Anisotropic chiral Rabi model: which of two sectors lies lower

A doublet (σz = ±1, σ₊ = σ₋† = |↑⟩⟨↓|) couples to untruncated oscillators a and b. In units of a's quantum,
H = a†a + 2b†b + σz + 0.6(aσ₊ + a†σ₋) + 0.4(b†σ₊ + bσ₋).
E₁ is the lowest energy among the states that H connects to |0,0,↓⟩ (no quanta in a, none in b), and E₂ the same for |0,0,↑⟩. Enclose E₂ − E₁.

Bounds are rounded outwards (lower ones down, upper ones up), and pivots are rounded down. Gaps come from the printed numbers.

First sector. aσ₊ annihilates |0,0,↓⟩, and b†σ₊ and a†σ₋ alternately generate |0,0,↓⟩, |0,1,↑⟩, |1,1,↓⟩, |1,2,↑⟩, |2,2,↓⟩, …. In this chain d(n) = ⟨n|H|n⟩ and β(n) = ⟨n−1|H|n⟩², counting sites from 0.
|j,j,↓⟩: d(2j) = j + 2j − 1 = 3j − 1, β(2j) = 0.36j.
|j,j+1,↑⟩: d(2j+1) = j + 2(j+1) + 1 = 3j + 3, β(2j+1) = 0.16(j+1).
Thus d = −1, 3, 2, 6, 5, 9, 8, 12, … and β = 0, 0.16, 0.36, 0.32, 0.72, 0.48, 1.08, 0.64, ….

Second sector. bσ₋ annihilates |0,0,↑⟩, and a†σ₋ and b†σ₊ alternately generate |0,0,↑⟩, |1,0,↓⟩, |1,1,↑⟩, |2,1,↓⟩, |2,2,↑⟩, ….
|j,j,↑⟩: d(2j) = j + 2j + 1 = 3j + 1, β(2j) = 0.16j.
|j+1,j,↓⟩: d(2j+1) = (j+1) + 2j − 1 = 3j, β(2j+1) = 0.36(j+1).
Thus d = 1, 0, 4, 3, 7, 6, 10, 9, … and β = 0, 0.36, 0.16, 0.72, 0.32, 1.08, 0.48, 1.44, ….

In the first sector, ψ = (10, −1) has Σψ² = 101 and Σdψ² = −100 + 3 = −97, and the links subtract 2(10√0.16) ≥ 8, so ⟨H⟩ ≤ (−97 − 8)/101 ≤ −1.039. For any weight q > 0, a link can lower the energy by at most qψ(n)² + (β/q)ψ(n−1)², by a completed square. So H ≥ diag R, with R(n) = d(n) − q(n) − β(n+1)/q(n+1) and q(0) = 0. In the second sector, q(2j) = 1.6j and q(2j+1) = 1.6(j+1) give
R(2j) = 3j + 1 − 1.6j − 0.225 = 1.4j + 0.775,
R(2j+1) = 3j − 1.6(j+1) − 0.1 = 1.4j − 1.7.
Beyond site 3, R(n) ≥ R(5) = 1.1 ≥ x = −0.315, so there the pivots of H − x, eliminated inwards by p(n) = d(n) − x − β(n+1)/p(n+1), are at least q(n). From q(4) = 3.2, rounding down:
p(3): 3.315 − 0.32/3.2 → 3.215
p(2): 4.315 − 0.72/3.215 → 4.091
p(1): 0.315 − 0.16/4.091 → 0.275
p(0): 1.315 − 0.36/0.275 → 0.005
All are positive, so E₂ ≥ −0.315 > −1.039 ≥ E₁.

Conversely, for E₂, ψ = (23, −50, 5, −1) has Σψ² = 3055 and Σdψ² = 529 + 100 + 3 = 632, and the links subtract 2(1150√0.36 + 250√0.16 + 5√0.72) ≥ 1588.4, so ⟨H⟩ ≤ (632 − 1588.4)/3055 ≤ −0.313. For E₁, q(2j) = 2.5j and q(2j+1) = 2.5(j+1) give
R(2j) = 3j − 1 − 2.5j − 0.064 = 0.5j − 1.064,
R(2j+1) = 3j + 3 − 2.5(j+1) − 0.144 = 0.5j + 0.356.
Beyond site 3, R(n) ≥ R(4) = −0.064 ≥ x = −1.042, and from q(4) = 5:
p(3): 7.042 − 0.72/5 → 6.898
p(2): 3.042 − 0.32/6.898 → 2.995
p(1): 4.042 − 0.36/2.995 → 3.921
p(0): 0.042 − 0.16/3.921 → 0.001
Hence 0.724 ≤ E₂ − E₁ ≤ −0.313 + 1.042 = 0.729.

With more digits, and the two gaps' sum relative to the splitting of about 0.728:
last site kept | E₁ | E₂ | both gaps/splitting | decided | time
1 | [−1.0411, −1.0396] | [−0.364, −0.281] | 0.12 | yes | 5 ms
2 | [−1.040818, −1.040791] | [−0.3133, −0.3115] | 0.0025 | yes | 5 ms
3 | [−1.04081023, −1.04080983] | [−0.313256, −0.313202] | 7.5e-5 | yes | 7 ms
So 0.727553 ≤ E₂ − E₁ ≤ 0.727609 from the last row, against 1 without the coupling. The last row's upper states have ⟨a†a⟩ ≈ 4.16e-4, ⟨b†b⟩ ≈ 0.0107 and ⟨σz⟩ ≈ −0.979, against ⟨a†a⟩ ≈ 0.829, ⟨b†b⟩ ≈ 0.00834 and ⟨σz⟩ ≈ −0.642 (uncertified).

With the couplings scaled by λ:
λ | E₂ − E₁
0.25 | [0.978, 0.979]
0.5 | [0.917, 0.918]
0.75 | [0.830, 0.831]
1 | [0.727, 0.728]
1.25 | [0.615, 0.616]
1.5 | [0.499, 0.500]
2 | [0.264, 0.265]